Closed-form bounds for a benzenoid C₃₃H₁₉ radical of eight rings in the Hubbard model

The molecule is C₃₃H₁₉, with the SMILES [CH]1c2ccccc2-c2cccc3cc4cc5c(ccc6ccc7ccccc7c65)cc4c1c23. Its 33 carbons, numbered in that order, have one π orbital each, and the 40 bonds are 1–2–…–29, 30–31–32–33, 1–32, 2–7, 8–33, 12–33, 14–31, 16–29, 17–30, 20–29 and 23–28. The Hamiltonian is H = −t Σ hᵢⱼ + U Σ nᵢ↑nᵢ↓, where hᵢⱼ = Σσ (c†ᵢσ cⱼσ + h.c.) hops along a bond. Here t = 1 and U = 12, so energies are in units of t.

We bracket E₀, the lowest energy of this finite lattice model with 33 π electrons, from the bond graph and its spectrum. Working figures are rounded, while bounds come from interval arithmetic.

Bounds are rounded outwards (lower ones down, upper ones up), and working figures to the nearest. Gaps and percentages come from the printed bounds.

The graph is bipartite, with the 17 atoms 1, 3, 5, 7, 9, 11, 13, 15, 17, 19, 21, 23, 25, 27, 29, 31 and 33 on one sublattice and 16 on the other, so by Lieb's theorem the ground state has spin 1/2. Its adjacency matrix A has one zero eigenvalue, and the others are ±x, where y = x² solves y¹⁶ − 40y¹⁵ + 719y¹⁴ − … + 6099 = 0. So x = 2.60048, 2.47608, 2.20694, 2.03337, 1.85842, 1.62491, 1.55692, 1.39497, 1.32944, 1.20566, 1.13188, 1.06021, 0.88343, 0.72717, 0.67838 and 0.49162. Dropping the repulsion gives E₀ ≥ −2Σx ≥ −46.520.

At half filling the repulsion equals 6Σ(nᵢ − 1)². Give each atom all of its repulsion and half of each hop. Its d neighbours act as one orbital with hopping √d/2, so that star's lowest energy is 3 − √(9 + d). With 19 of degree 2 and 14 of degree 3, E₀ ≥ −19×0.3167 − 14×0.4642 = −12.5161.

Langer and Mattis's bound splits H − 99 by spin, into two copies of Tσ + 3Σsᵢ(nᵢσ − ½), where Tσ is one spin's hopping and sᵢ = 2nᵢ,−σ − 1 = ±1 is conserved. With s the diagonal matrix of those signs, each is at least −½tr√(A² + 9 − 3(As + sA)). Changing sign on one sublattice reverses only the last term, so by concavity it can be dropped:
E₀ ≥ 99 − tr√(A² + 9) ≈ 99 − 2(3.9702 + 3.8899 + 3.7243 + 3.6242 + 3.5290 + 3.4118 + 3.3799 + 3.3085 + 3.2814 + 3.2332 + 3.2064 + 3.1818 + 3.1274 + 3.0869 + 3.0757 + 3.0400) − 3 = −12.1412, and the certified bound is E₀ ≥ −12.142.

Counting closed walks avoids the eigenvalues. From tr A² = 80, Jensen's inequality gives E₀ ≥ 99 − 33√(80/33 + 9) ≥ −12.540. The graph has 40 bonds, 61 two-bond paths, 94 three-bond paths, 14 three-armed stars and eight 6-cycles, so tr A⁴ = 2×40 + 4×61 = 324 and tr A⁶ = 2×40 + 12×61 + 6×94 + 12×14 + 12×8 = 1640. The Gauss rule with these moments of y = x² has nodes at the roots of 1073y² − 7050y + 6556, 1.1213 and 5.4491, with weights 23.0648 and 9.9352. It can only overestimate √(y + 9), whose fourth derivative is negative, so E₀ ≥ −12.144, which recovers 99% of the 0.398 that Jensen lost.

For upper bounds, let the two spins fill the negative levels of −A with opposite staggered potentials ±Δ. At Δ = 5.8, with ω = √(x² + Δ²), each eigenvalue ±x contributes −x²/ω to the hopping energy and Δ/ω to the total staggered moment.

x | eigenvalues | ω | x²/ω | Δ/ω
2.60048 | 2 | 6.35630 | 1.06390 | 0.91248
2.47608 | 2 | 6.30642 | 0.97218 | 0.91970
2.20694 | 2 | 6.20569 | 0.78486 | 0.93463
2.03337 | 2 | 6.14610 | 0.67272 | 0.94369
1.85842 | 2 | 6.09046 | 0.56707 | 0.95231
1.62491 | 2 | 6.02332 | 0.43835 | 0.96292
1.55692 | 2 | 6.00533 | 0.40364 | 0.96581
1.39497 | 2 | 5.96540 | 0.32620 | 0.97227
1.32944 | 2 | 5.95041 | 0.29702 | 0.97472
1.20566 | 2 | 5.92399 | 0.24538 | 0.97907
1.13188 | 2 | 5.90941 | 0.21680 | 0.98149
1.06021 | 2 | 5.89610 | 0.19064 | 0.98370
0.88343 | 2 | 5.86689 | 0.13303 | 0.98860
0.72717 | 2 | 5.84541 | 0.09046 | 0.99223
0.67838 | 2 | 5.83954 | 0.07881 | 0.99323
0.49162 | 2 | 5.82080 | 0.04152 | 0.99643
0.00000 | 1 | 5.80000 | 0.00000 | 1.00000

The hopping energy is −13.04516, and the moment per atom is m = 0.966865. Each atom's double occupancy is (1 − mᵢ²)/4, and uneven moments only lower the total, so this spin-density wave's repulsion is at most 99(1 − m²) ≈ 6.45204, and E₀ ≤ −6.593. A self-consistent unrestricted determinant reaches −6.597.

A product of singlets puts the six-electron ground state on the hexagons {2, 3, 4, 5, 6, 7}, {8, 9, 10, 11, 12, 33}, {14, 15, 16, 17, 30, 31} and {20, 21, 22, 23, 28, 29} (at most −1.3998 each) and the two-electron one on 1–32, 18–19, 24–25 and 26–27 (6 − √40 = −0.3246 each), and leaves one electron on atom 13. The other 12 bonds average to zero, so E₀ ≤ −6.897.

With the product of singlets, −12.142 ≤ E₀ ≤ −6.897, a gap of 76% of that state's binding energy from separate atoms. The ground state is also a trial state at any other U′, with energy E₀ + (U′ − 12)D, where D = Σ⟨nᵢ↑nᵢ↓⟩. Langer and Mattis's bound is −20.360 at U′ = 6 and −4.112 at U′ = 38.5, so (−4.112 + 6.897)/26.5 ≤ D ≤ (−6.897 + 20.360)/6. The mean double occupancy D/33 therefore lies between 0.003 and 0.068.